# What squares of pair operators can't prove: 6 electrons in 5 orbitals of dioxirane

Dioxirane (CH₂O₂, SMILES C1OO1, with its heavy atoms numbered from the left). Bond lengths in Å: C–O2 1.36; O2–O3 1.40. We keep 6 electrons in 5 localized RHF/cc-pVDZ orbitals, and freeze the other 18. Filled in the mean field: 1 = σ(C–O2), 2 = σ(O2–O3), 3 = p(O2). Empty: 4 = σ*(O2–O3), 5 = σ*(C–O2).

H = Σ h_pq E_pq + ½ Σ (pq|rs) (E_pq E_rs − δ_qr E_ps), where E_pq = a†_p↑ a_q↑ + a†_p↓ a_q↓. It is defined by these rounded integrals, in units of 5 millihartree, with h_pq = h_qp and (pq|rs) = (qp|rs) = (rs|pq). Any others are zero.
h11 = −806, h22 = −788, h33 = −747, h44 = −607, h55 = −544, h12 = −70, h14 = −12, h15 = 116, h24 = −116, h25 = 18, h45 = 17
(11|11) = 161, (11|22) = 109, (11|33) = 130, (11|44) = 107, (11|55) = 135, (22|22) = 152, (22|33) = 116, (22|44) = 140, (22|55) = 99, (33|33) = 159, (33|44) = 116, (33|55) = 110, (44|44) = 140, (44|55) = 96, (55|55) = 130
(12|12) = 7, (13|13) = 10, (14|14) = 5, (15|15) = 34, (23|23) = 6, (24|24) = 43, (25|25) = 4, (34|34) = 5, (35|35) = 5, (45|45) = 4
(11|12) = 10, (11|14) = 3, (11|15) = −20, (11|24) = 27, (11|45) = −4, (22|12) = 6, (22|14) = 6, (22|15) = −17, (22|25) = −9, (22|45) = −2, (33|12) = 3, (33|14) = −1, (33|15) = −34, (33|24) = 36, (33|25) = −4, (33|45) = −5, (44|12) = 2, (44|14) = 4, (44|15) = −21, (44|25) = −8, (44|45) = −1, (55|12) = 9, (55|14) = 3, (55|15) = −4, (55|24) = 19, (55|25) = 1, (55|45) = −3
(12|14) = 5, (12|15) = 3, (12|24) = 1, (12|25) = −2, (12|45) = −3, (13|23) = 3, (13|34) = 2, (13|35) = −6, (14|15) = 1, (14|24) = −3, (14|25) = −3, (14|45) = −3, (15|24) = −17, (15|25) = 4, (15|45) = 2, (23|34) = 5, (23|35) = −2, (24|45) = −6, (25|45) = 2, (34|35) = −2

Proved bounds are rounded outwards, and gaps and percentages come from the printed numbers. Means, estimates and other approximate numbers below are rounded one at a time, so a list of them can miss its exact total in the last digit, and one that shows as zero may just be small.

A lower bound L on the lowest energy E of 6 electrons is proved by writing H − L as a sum of squares |A|² = A†A, plus terms that vanish for 6 electrons. Suppose that each A is a linear combination of annihilators and products of two annihilators, or is the adjoint of one. These are the D and Q conditions on the two-electron density matrix. How high can L be? It can't exceed the mean of H under any linear rule for taking means that gives 1 the mean 1, those vanishing terms the mean 0, and each such square a nonnegative mean, even if no state has those means. The aim is to build such a rule by hand, with as low an energy as possible, and then to find a square of another type that rules it out.

## How pairs couple

The mean-field determinant Φ = |22200⟩ has the energy −2·806 − 2·788 − 2·747 + 161 + 152 + 159 + 4·109 + 4·130 + 4·116 − 2·7 − 2·10 − 2·6 = −2836. Let P_pp = a_p↓ a_p↑ and P_pq = a_q↓ a_p↑ + a_p↓ a_q↑ remove singlet pairs, and let R_pq = (√2 a_q↑ a_p↑, a_q↓ a_p↑ + a_q↑ a_p↓, √2 a_q↓ a_p↓) remove a triplet pair. Write P12 for P_pq with p = 1 and q = 2, and so on. Each of these operators with p ≠ q is √2 times a normalized one.

H moves a normalized pair from the filled orbitals i, j to the empty orbitals a, b with the amplitude (ia|jb) + (ib|ja) for a singlet and (ia|jb) − (ib|ja) for a triplet, except that each doubly occupied orbital brings a factor 1/√2. Where that factor occurs once, we use 0.7, which keeps the numbers rational and just shrinks that excitation by 1%.

| singlet from | to 44 | to 45 | to 55 |
| --- | --- | --- | --- |
| 11 | 5 | 1.4 | 34 |
| 12 | −4.2 | −20 | 5.6 |
| 13 | 0 | 0 | 0 |
| 22 | 43 | 0 | 4 |
| 23 | 0 | 0 | 0 |
| 33 | 5 | −2.8 | 5 |

| triplet from | to 45 |
| --- | --- |
| 12 | 14 |
| 13 | 0 |
| 23 | 0 |

## A density matrix that no state has

In a real state, each excitation with the amplitude t has to be paid for with a probability t² of being excited. But pair operators can't tell whether several excitations share the same probability. Choose some filled orbitals and as many empty ones, and let Ω be Φ with all the electrons of the first moved into the second. Match the pairs in the first set one-to-one with those in the second, singlets with singlets and triplets with triplets, and let χ be the sum of those pair excitations of Φ, each with the sign that lowers the energy. Then take means with
ρ = (|Φ⟩⟨Φ| + t |χ⟩⟨Φ| + t |Φ⟩⟨χ| + t² |Ω⟩⟨Ω|)/(1 + t²).
With two or more orbitals in each set, this isn't a positive operator. But if A removes two electrons, with the vectors of coefficients x on the chosen filled pairs and y on the chosen empty ones, then |AΦ| ≥ |x|, |AΩ| ≥ |y| and |⟨Aχ|AΦ⟩| ≤ |x||y|. So the mean of |A|² is at least (|x| − t|y|)²/(1 + t²) ≥ 0. The same holds if A adds two, with x and y exchanged, and operators that add or remove one electron don't see χ at all. With v = −⟨χ|H|Φ⟩, which is the sum of the sizes of the matched amplitudes with each triplet counted three times, and Δ for the energy of Ω above Φ, the mean of H lies (2tv − t²Δ)/(1 + t²) below that in Φ. The best t makes this √(Δ²/4 + v²) − Δ/2. Of the choices that empty just one orbital, the table has only the main ones.

| emptied | filled | v for the best matching | Δ | lowering |
| --- | --- | --- | --- | --- |
| 1 | 5 | 34 | 389 | 2.95 |
| 2 | 4 | 43 | 348 | 5.23 |
| 12 | 45 | 34 + 20 + 43 + 3·14 = 139 | 729 | 25.60 |
| 13 | 45 | 34 + 5 = 39 | 618 | 2.45 |
| 23 | 45 | 43 + 5 = 48 | 619 | 3.70 |

The best choice has Ω = |00222⟩ and
χ = (−P55†P11 + 0.5 P45†P12 − P44†P22 − 0.5 R45†·R12) Φ.
The best t is the unrounded lowering divided by v, so take t = 0.18. The mean of H is then −2836 − 26.4204/1.0324 ≤ −2861.59, and no proof from these squares can give a higher L.

For comparison, diagonalizing gives E ≈ −2846.76, and solving the semidefinite program shows that the best such proof gives L ≈ −2863.13 (both computed, not proved). So the true correlation energy is about 10.76, these squares allow 27.13, and ρ accounts for 91% of the difference.

## Looking for a square that it makes negative

The flaw in ρ is that one rare event, Ω, supports many excitations at once. An operator that undoes one electron's excitation can see that, because it meets every pair excitation that this electron is part of. So try squares of A + Σ c B, where A is E_ia, or the spin vector S_ia = ½ a_i† σ a_a with σ the Pauli matrices, and each B is an excitation E_bj or S_bj. Here i and j are among the orbitals that Ω empties, and a and b among those that it fills. Leaving out the factor 1/(1 + t²), the mean of |E_ia|² is 2t², from Ω, that of |E_bj|² is 2, from Φ, and that of E_ia†E_bj is t m, where m = ⟨χ|E_ai E_bj|Φ⟩. Different B have no cross terms. The best coefficients are therefore c = −t m/2, and leave (2 − Σ m²/2) t². For spin vectors, with m = ⟨χ|S_ai·S_bj|Φ⟩, each 2 becomes 1.5.

| A | m | lowest mean, divided by t² |
| --- | --- | --- |
| E15 | −2 with E51, 4 with E42 | −8.00 |
| E24 | 4 with E51, −2 with E42 | −8.00 |

The lowest mean is exactly zero for the other choices of A, which are E14, E25, S14, S15, S24 and S25.

So ρ fails the G condition. Take the square |E15 + 0.18 E51 − 0.36 E42|². Its values in Φ, between Φ and χ, and in Ω are 0.324, −1.8 and 2, so its mean is
(0.324 − 3.6 t + 2 t²)/(1 + t²) ≈ −0.25.
A square can't have a negative mean in any state, so no state, pure or mixed, has the one- and two-electron density matrices of ρ.

## What such squares add to the proof

A square can raise L only if it is negative under every rule that reaches L, and it stays useful in a tight proof only if it is nearly zero in the true ground state. These can pull apart, so beside each of the most negative ones, up to five in all, try the same operators with the coefficients that make it smallest in the ground state. The last column is the rise in the best L when that one square is allowed too (computed, not proved).

| operator to square | mean with ρ | mean in the ground state | rise in L |
| --- | --- | --- | --- |
| E15 + 0.18 E51 − 0.36 E42 | −0.251 | 0.199 | 2.70 |
| E15 + 0.08 E51 − 0.06 E42 | −0.057 | 0.000 | 3.76 |
| E24 − 0.36 E51 + 0.18 E42 | −0.251 | 0.191 | 2.74 |
| E24 − 0.06 E51 + 0.12 E42 | −0.070 | 0.003 | 6.38 |

## Result

It is proved that squares of pair operators alone can't give a bound above −2861.59 for this Hamiltonian, which is about 74 millihartree below the computed E. With all the squares in the last table they would give about −2853.52, and with every square of a one-electron operator (the full G condition) about −2847.13.

# The same method for 6 electrons in 5 orbitals of dioxirane with its O2–O3 bond stretched to 1.60 Å

Dioxirane (CH₂O₂, SMILES C1OO1, with its heavy atoms numbered from the left), with its O2–O3 bond stretched from 1.40 to 1.60 Å. Bond lengths in Å: C–O2 1.37. We keep 6 electrons in 5 localized RHF/cc-pVDZ orbitals, and freeze the other 18. Filled in the mean field: 1 = σ(C–O2), 2 = σ(O2–O3), 3 = p(O2). Empty: 4 = σ*(O2–O3), 5 = σ*(C–O2).

H = Σ h_pq E_pq + ½ Σ (pq|rs) (E_pq E_rs − δ_qr E_ps), where E_pq = a†_p↑ a_q↑ + a†_p↓ a_q↓. It is defined by these rounded integrals, in units of 5 millihartree, with h_pq = h_qp and (pq|rs) = (qp|rs) = (rs|pq). Any others are zero.
h11 = −800, h22 = −718, h33 = −732, h44 = −591, h55 = −536, h12 = −71, h14 = −2, h15 = 108, h24 = −125, h25 = 16, h45 = 26
(11|11) = 161, (11|22) = 106, (11|33) = 131, (11|44) = 103, (11|55) = 134, (22|22) = 133, (22|33) = 107, (22|44) = 125, (22|55) = 98, (33|33) = 158, (33|44) = 110, (33|55) = 109, (44|44) = 130, (44|55) = 93, (55|55) = 130
(12|12) = 8, (13|13) = 11, (14|14) = 6, (15|15) = 33, (23|23) = 5, (24|24) = 42, (25|25) = 5, (34|34) = 5, (35|35) = 5, (45|45) = 4
(11|12) = 11, (11|15) = −22, (11|24) = 30, (11|25) = 1, (11|45) = −5, (22|12) = 6, (22|14) = 6, (22|15) = −12, (22|25) = −7, (22|45) = −2, (33|12) = 3, (33|14) = −3, (33|15) = −34, (33|24) = 37, (33|25) = −5, (33|45) = −7, (44|12) = 1, (44|14) = 4, (44|15) = −18, (44|25) = −8, (44|45) = −1, (55|12) = 11, (55|14) = 2, (55|15) = −3, (55|24) = 19, (55|25) = 3, (55|45) = −4
(12|14) = 5, (12|15) = 3, (12|24) = 3, (12|45) = −3, (13|23) = 2, (13|34) = 1, (13|35) = −6, (14|15) = 3, (14|24) = −6, (14|25) = −2, (14|45) = −2, (15|24) = −17, (15|25) = 6, (15|45) = 4, (23|34) = 4, (23|35) = −2, (24|25) = −1, (24|45) = −8, (25|45) = 2, (34|35) = −1

A lower bound L on the lowest energy E of 6 electrons is proved by writing H − L as a sum of squares |A|² = A†A, plus terms that vanish for 6 electrons. Suppose that each A is a linear combination of annihilators and products of two annihilators, or is the adjoint of one.

## How pairs couple

The mean-field determinant Φ = |22200⟩ has the energy −2·800 − 2·718 − 2·732 + 161 + 133 + 158 + 4·106 + 4·131 + 4·107 − 2·8 − 2·11 − 2·5 = −2720.

| singlet from | to 44 | to 45 | to 55 |
| --- | --- | --- | --- |
| 11 | 6 | 4.2 | 33 |
| 12 | −8.4 | −19 | 8.4 |
| 13 | 0 | 0 | 0 |
| 22 | 42 | −1.4 | 5 |
| 23 | 0 | 0 | 0 |
| 33 | 5 | −1.4 | 5 |

| triplet from | to 45 |
| --- | --- |
| 12 | 15 |
| 13 | 0 |
| 23 | 0 |

## A density matrix that no state has

Of the choices that empty just one orbital, the table has only the main ones.

| emptied | filled | v for the best matching | Δ | lowering |
| --- | --- | --- | --- | --- |
| 1 | 5 | 33 | 395 | 2.74 |
| 2 | 4 | 42 | 255 | 6.74 |
| 12 | 45 | 33 + 19 + 42 + 3·15 = 139 | 640 | 28.89 |
| 13 | 45 | 33 + 5 = 38 | 585 | 2.46 |
| 23 | 45 | 42 + 5 = 47 | 521 | 4.21 |

The best choice has Ω = |00222⟩ and
χ = (−P55†P11 + 0.5 P45†P12 − P44†P22 − 0.5 R45†·R12) Φ.
The best t is the unrounded lowering divided by v, so take t = 0.21. The mean of H is then −2720 − 30.156/1.0441 ≤ −2748.88, and no proof from these squares can give a higher L.

For comparison, diagonalizing gives E ≈ −2733.31, and solving the semidefinite program shows that the best such proof gives L ≈ −2751.58 (both computed, not proved). So the true correlation energy is about 13.31, these squares allow 31.58, and ρ accounts for 85% of the difference.

## Looking for a square that it makes negative

| A | m | lowest mean, divided by t² |
| --- | --- | --- |
| E15 | −2 with E51, 4 with E42 | −8.00 |
| E24 | 4 with E51, −2 with E42 | −8.00 |

The lowest mean is exactly zero for the other choices of A, which are E14, E25, S14, S15, S24 and S25.

So ρ fails the G condition. Take the square |E15 + 0.21 E51 − 0.42 E42|². Its values in Φ, between Φ and χ, and in Ω are 0.441, −2.1 and 2, so its mean is
(0.441 − 4.2 t + 2 t²)/(1 + t²) ≈ −0.34.
A square can't have a negative mean in any state, so no state, pure or mixed, has the one- and two-electron density matrices of ρ.

## What such squares add to the proof

The last column is the rise in the best L when that one square is allowed too (computed, not proved).

| operator to square | mean with ρ | mean in the ground state | rise in L |
| --- | --- | --- | --- |
| E15 + 0.21 E51 − 0.42 E42 | −0.338 | 0.283 | 3.07 |
| E15 + 0.08 E51 − 0.06 E42 | −0.057 | 0.002 | 1.98 |
| E24 − 0.42 E51 + 0.21 E42 | −0.338 | 0.266 | 3.36 |
| E24 − 0.06 E51 + 0.17 E42 | −0.087 | 0.008 | 4.22 |

## Result

It is proved that squares of pair operators alone can't give a bound above −2748.88 for this Hamiltonian, which is about 78 millihartree below the computed E. With all the squares in the last table they would give about −2744.32, and with every square of a one-electron operator (the full G condition) about −2733.79.

# The same method for 6 electrons in 5 orbitals of dioxirane with its O2–O3 bond stretched to 1.80 Å

Dioxirane (CH₂O₂, SMILES C1OO1, with its heavy atoms numbered from the left), with its O2–O3 bond stretched from 1.40 to 1.80 Å. Bond lengths in Å: C–O2, C–O3 1.38. We keep 6 electrons in 5 localized RHF/cc-pVDZ orbitals, and freeze the other 18. Filled in the mean field: 1 = σ(C–O2), 2 = σ(C–O2–O3), 3 = p(O2). Empty: 4 = σ*(O2–O3), 5 = σ*(C–O2).

H = Σ h_pq E_pq + ½ Σ (pq|rs) (E_pq E_rs − δ_qr E_ps), where E_pq = a†_p↑ a_q↑ + a†_p↓ a_q↓. It is defined by these rounded integrals, in units of 5 millihartree, with h_pq = h_qp and (pq|rs) = (qp|rs) = (rs|pq). Any others are zero.
h11 = −791, h22 = −682, h33 = −722, h44 = −576, h55 = −531, h12 = −76, h14 = 11, h15 = 101, h24 = −128, h25 = 15, h45 = 35
(11|11) = 161, (11|22) = 104, (11|33) = 132, (11|44) = 100, (11|55) = 131, (22|22) = 123, (22|33) = 101, (22|44) = 114, (22|55) = 99, (33|33) = 158, (33|44) = 105, (33|55) = 108, (44|44) = 121, (44|55) = 91, (55|55) = 129
(12|12) = 9, (13|13) = 11, (14|14) = 8, (15|15) = 30, (23|23) = 4, (24|24) = 40, (25|25) = 7, (34|34) = 4, (35|35) = 5, (45|45) = 5
(11|12) = 13, (11|14) = −5, (11|15) = −24, (11|24) = 31, (11|25) = 1, (11|45) = −6, (22|12) = 7, (22|14) = 7, (22|15) = −8, (22|25) = −4, (22|45) = −2, (33|12) = 5, (33|14) = −7, (33|15) = −33, (33|24) = 38, (33|25) = −6, (33|45) = −10, (44|14) = 3, (44|15) = −16, (44|25) = −9, (44|45) = −1, (55|12) = 14, (55|14) = 1, (55|15) = −4, (55|24) = 19, (55|25) = 5, (55|45) = −5
(12|14) = 4, (12|15) = 3, (12|24) = 5, (12|25) = 2, (12|45) = −4, (13|23) = 2, (13|35) = −6, (14|15) = 5, (14|24) = −9, (14|25) = −2, (14|45) = −1, (15|24) = −17, (15|25) = 9, (15|45) = 5, (23|34) = 4, (23|35) = −2, (24|25) = −1, (24|45) = −11, (25|45) = 2, (34|35) = −1

A lower bound L on the lowest energy E of 6 electrons is proved by writing H − L as a sum of squares |A|² = A†A, plus terms that vanish for 6 electrons. Suppose that each A is a linear combination of annihilators and products of two annihilators, or is the adjoint of one.

## How pairs couple

The mean-field determinant Φ = |22200⟩ has the energy −2·791 − 2·682 − 2·722 + 161 + 123 + 158 + 4·104 + 4·132 + 4·101 − 2·9 − 2·11 − 2·4 = −2648.

| singlet from | to 44 | to 45 | to 55 |
| --- | --- | --- | --- |
| 11 | 8 | 7 | 30 |
| 12 | −12.6 | −19 | 12.6 |
| 13 | 0 | 0 | 0 |
| 22 | 40 | −1.4 | 7 |
| 23 | 0 | 0 | 0 |
| 33 | 4 | −1.4 | 5 |

| triplet from | to 45 |
| --- | --- |
| 12 | 15 |
| 13 | 0 |
| 23 | 0 |

## A density matrix that no state has

Of the choices that empty just one orbital, the table has only the main ones.

| emptied | filled | v for the best matching | Δ | lowering |
| --- | --- | --- | --- | --- |
| 1 | 5 | 30 | 388 | 2.31 |
| 2 | 4 | 40 | 212 | 7.30 |
| 12 | 45 | 30 + 19 + 40 + 3·15 = 134 | 586 | 29.19 |
| 13 | 45 | 30 + 4 = 34 | 555 | 2.08 |
| 23 | 45 | 40 + 5 = 45 | 465 | 4.31 |

The best choice has Ω = |00222⟩ and
χ = (−P55†P11 + 0.5 P45†P12 − P44†P22 − 0.5 R45†·R12) Φ.
The best t is the unrounded lowering divided by v, so take t = 0.22. The mean of H is then −2648 − 30.5976/1.0484 ≤ −2677.18, and no proof from these squares can give a higher L.

For comparison, diagonalizing gives E ≈ −2663.72, and solving the semidefinite program shows that the best such proof gives L ≈ −2682.49 (both computed, not proved). So the true correlation energy is about 15.72, these squares allow 34.49, and ρ accounts for 72% of the difference.

## Looking for a square that it makes negative

| A | m | lowest mean, divided by t² |
| --- | --- | --- |
| E15 | −2 with E51, 4 with E42 | −8.00 |
| E24 | 4 with E51, −2 with E42 | −8.00 |

The lowest mean is exactly zero for the other choices of A, which are E14, E25, S14, S15, S24 and S25.

So ρ fails the G condition. Take the square |E15 + 0.22 E51 − 0.44 E42|². Its values in Φ, between Φ and χ, and in Ω are 0.484, −2.2 and 2, so its mean is
(0.484 − 4.4 t + 2 t²)/(1 + t²) ≈ −0.37.
A square can't have a negative mean in any state, so no state, pure or mixed, has the one- and two-electron density matrices of ρ.

## What such squares add to the proof

The last column is the rise in the best L when that one square is allowed too (computed, not proved).

| operator to square | mean with ρ | mean in the ground state | rise in L |
| --- | --- | --- | --- |
| E15 + 0.22 E51 − 0.44 E42 | −0.369 | 0.310 | 3.03 |
| E15 + 0.07 E51 − 0.07 E42 | −0.065 | 0.004 | 0.85 |
| E24 − 0.44 E51 + 0.22 E42 | −0.369 | 0.299 | 3.03 |
| E24 − 0.06 E51 + 0.21 E42 | −0.094 | 0.020 | 1.55 |

## Result

It is proved that squares of pair operators alone can't give a bound above −2677.18 for this Hamiltonian, which is about 67 millihartree below the computed E. With all the squares in the last table they would give about −2678.21, and with every square of a one-electron operator (the full G condition) about −2664.39.